LiBe⁶⁺ at a bond length of 0.5: from a local energy fitted at a few configurations to a proof

An electron moves around two fixed nuclei on the z axis: A, of charge 4, at z = −0.25, and B, of charge 3, at z = 0.25. Its distances are a from A and b from B. E is the ground-state energy. In atomic units, without the constant Coulomb energy between A and B,
  H = −∇²/2 + V, with V = −4/a − 3/b.
A large variational calculation gives E ≈ −14.61515 (computed), and the continuum starts at 0. The task is to prove a lower bound without a basis set.

The configurations are |a − b| ≤ 0.5 ≤ a + b. Let c = (a² + b² − 0.25)/(2ab), the cosine of the angle between the directions to A and B. The lowest state is unique and has no nodes, so it is a function of a and b. With Δ = ∇²,
  |∇a|² = 1, |∇b|² = 1, ∇a·∇b = c, Δa = 2/a, Δb = 2/b.

The local energy of φ = exp(−S) is
  W = Hφ/φ = V + ΔS/2 − |∇S|²/2.
For any state ψ of this form, integration by parts gives ⟨ψ|H − W|ψ⟩ = ∫|∇ψ − ψ∇φ/φ|²/2 ≥ 0, so E ≥ inf W (Barta's inequality). Here S must be finite inside the region. It may have cusps, but no kink across a surface, which would add a delta function to W. It is easy to choose the coefficients that maximize the lowest W on a sample of configurations, but that proves nothing, since the optimum tends to push W down wherever it is not sampled. So minimize W numerically to find a counterexample, a simple configuration where W is lower, add it to the sample, and optimize again. The coefficients are rounded one at a time, optimizing the rest again. Rounding can lower W a little. The final bound is a round number just below inf W, and its gap to E comes from the printed numbers. Where W can diverge, the constraint is that its leading coefficient is not negative. Limits are for ε → 0⁺.

Take S = αa + βb + γ ln(2.5 − a + b) + δ ln(0.3 + a + b), for which
  ∂S/∂a = α + δ/(0.3 + a + b) − γ/(2.5 − a + b),
  ∂S/∂b = β + δ/(0.3 + a + b) + γ/(2.5 − a + b),
  ΔS = 2α/a + 2β/b + 2δ/(a(0.3 + a + b)) + 2δ/(b(0.3 + a + b)) − 2δ/(0.3 + a + b)² − 2δc/(0.3 + a + b)² − 2γ/(a(2.5 − a + b)) + 2γ/(b(2.5 − a + b)) − 2γ/(2.5 − a + b)² + 2γc/(2.5 − a + b)².
The last two terms of S were picked by scanning about 35 simple ones, with constants sized from the variational wave function. That scan already optimized S over all configurations, and proved E ≥ −14.789 with
  S = 9.33a − 3.97b + 15 ln(2.5 − a + b) − 0.21 ln(0.3 + a + b).
Here the coefficients are found again from a sample, and the known optimum's gap to E sets how finely to round, and when to stop.

Begin with a sample of typical configurations, drawn at random from the variational wave function and moved to the nearest points of a coarse grid:
  a = 0.5, b = 0.2 (on the side of B): W = −α²/2 − αβ/5 + 4αγ/11 − 6αδ/5 − β²/2 − 4βγ/11 − 6βδ/5 − 20γ²/121 − 6δ²/5 + 2α + 5β + 145γ/121 + 29δ/5 − 23
  a = 0.15, b = 0.55 (on the side of A): W ≈ −32.121 + 6.6667α + 1.8182β − 1.7367γ + 7.0303δ − (0.70711α + 0.32141β − 0.133γ + 1.0285δ)² − (0.62984β + 0.21719γ + 0.62984δ)²
  a = 0.3, b = 0.2 (between A and B, on the side of B): W ≈ −28.33 + 3.333α + 5β + 0.3472γ + 10.42δ − (0.7071α − 0.7071β − 0.5893γ)²
  a = 0.5, b = 0.4 (on the side of B): W = −α²/2 − 2αβ/5 + αγ/4 − 7αδ/6 − β²/2 − βγ/4 − 7βδ/6 − 5γ²/48 − 35δ²/36 + 2α + 5β/2 + 5γ/48 + 25δ/9 − 31/2
  a = 0.8, b = 0.5 (on the side of B): W = −α²/2 − 4αβ/5 + αγ/11 − 9αδ/8 − β²/2 − βγ/11 − 9βδ/8 − 5γ²/121 − 45δ²/64 + 5α/4 + 2β + 145γ/484 + 85δ/64 − 11

Round 1. The best coefficients for the sample are about δ = −0.32, γ = 14.1, β = −3.547 and α = 9.05, and the lowest W in it is then −14.703.
A counterexample is a = ε, b = 0.5 + ε (at A), where
  εW → α − γ/3 + 5δ/4 − 4.
With these coefficients that is −0.050, so W → −∞. Add it to the sample.

Round 2. The best coefficients for the sample are about δ = −0.28, γ = 14.9, β = −3.88 and α = 9.326, and the lowest W in it is then −14.702.
A counterexample is a = 0.05, b = 0.45 (between A and B, on the side of A), where
  W ≈ −86.67 + 20α + 2.222β − 6.368γ + 27.78δ − (0.7071α − 0.7071β − 0.4877γ)².
With these coefficients that is −15.72. Add it to the sample.

Round 3. The best coefficients for the sample are about δ = −0.215, γ = 16.1, β = −4.38 and α = 9.736, and the lowest W in it is then −14.716.
A counterexample is a = 0.1, b = 0.4 (between A and B, on the side of A), where
  W ≈ −47.5 + 10α + 2.5β − 2.93367γ + 15.625δ − (0.707107α − 0.707107β − 0.505076γ)².
With these coefficients that is −15.103. Add it to the sample.

Round 4. The best coefficients for the sample are about δ = −0.18, γ = 15.8, β = −4.287 and α = 9.604, and the lowest W in it is then −14.754.
A counterexample is a = 0.2, b = 0.5 (on the side of A), where
  W = −α²/2 − αβ/5 + 2αγ/7 − 6αδ/5 − β²/2 − 2βγ/7 − 6βδ/5 − 5γ²/49 − 6δ²/5 + 5α + 2β − 115γ/98 + 29δ/5 − 26.
With these coefficients that is −14.868. Add it to the sample.

Round 5. The best coefficients for the sample are about δ = −0.213, γ = 14.8, β = −3.884 and α = 9.25, and the lowest W in it is then −14.763.
A counterexample is a = 0.07, b = 0.43 (between A and B, on the side of A), where
  W ≈ −64.1196 + 14.2857α + 2.32558β − 4.42638γ + 20.7641δ − (0.707107α − 0.707107β − 0.49448γ)².
With these coefficients that is −14.819. Add it to the sample.

Round 6. The best coefficients for the sample are about δ = −0.207, γ = 14.9, β = −3.927 and α = 9.285, and the lowest W in it is then −14.767.
A counterexample is a = 0.27, b = 0.62 (on the side of A), where
  W ≈ −19.6535 + 3.7037α + 1.6129β − 0.780499γ + 3.32433δ − (0.707107α + 0.437823β − 0.0944854γ + 0.962126δ)² − (0.555257β + 0.194827γ + 0.466603δ)².
With these coefficients that is −14.800. Add it to the sample.

Round 7. The best coefficients for the sample are about δ = −0.219, γ = 15, β = −3.966 and α = 9.344, and the lowest W in it is then −14.779.
A counterexample is a = 0.4, b = 0.1 (between A and B, on the side of B), where
  W ≈ −40 + 2.5α + 10β + 2.99587γ + 15.625δ − (0.707107α − 0.707107β − 0.642824γ)².
With these coefficients that is −14.837. Add it to the sample.

Round 8. The best coefficients for the sample are about δ = −0.21, γ = 15, β = −3.97 and α = 9.33, and the lowest W in it is then −14.788.
No configuration is much lower now. With S = 9.33a − 3.97b + 15 ln(2.5 − a + b) − 0.21 ln(0.3 + a + b), the inequality W ≥ −14.79, with its denominators cleared, was verified rigorously for all configurations by Bernstein subdivision. That proves E ≥ −14.79, which leaves a gap of 0.17 to the computed E. This bound is worse than the −14.789 that the scan had already proved, but only by rounding, as S is the same. Without rounding, the lowest W in the sample could reach −14.785 (computed). So no coefficients can give more than about that, and the rest of the gap needs more terms.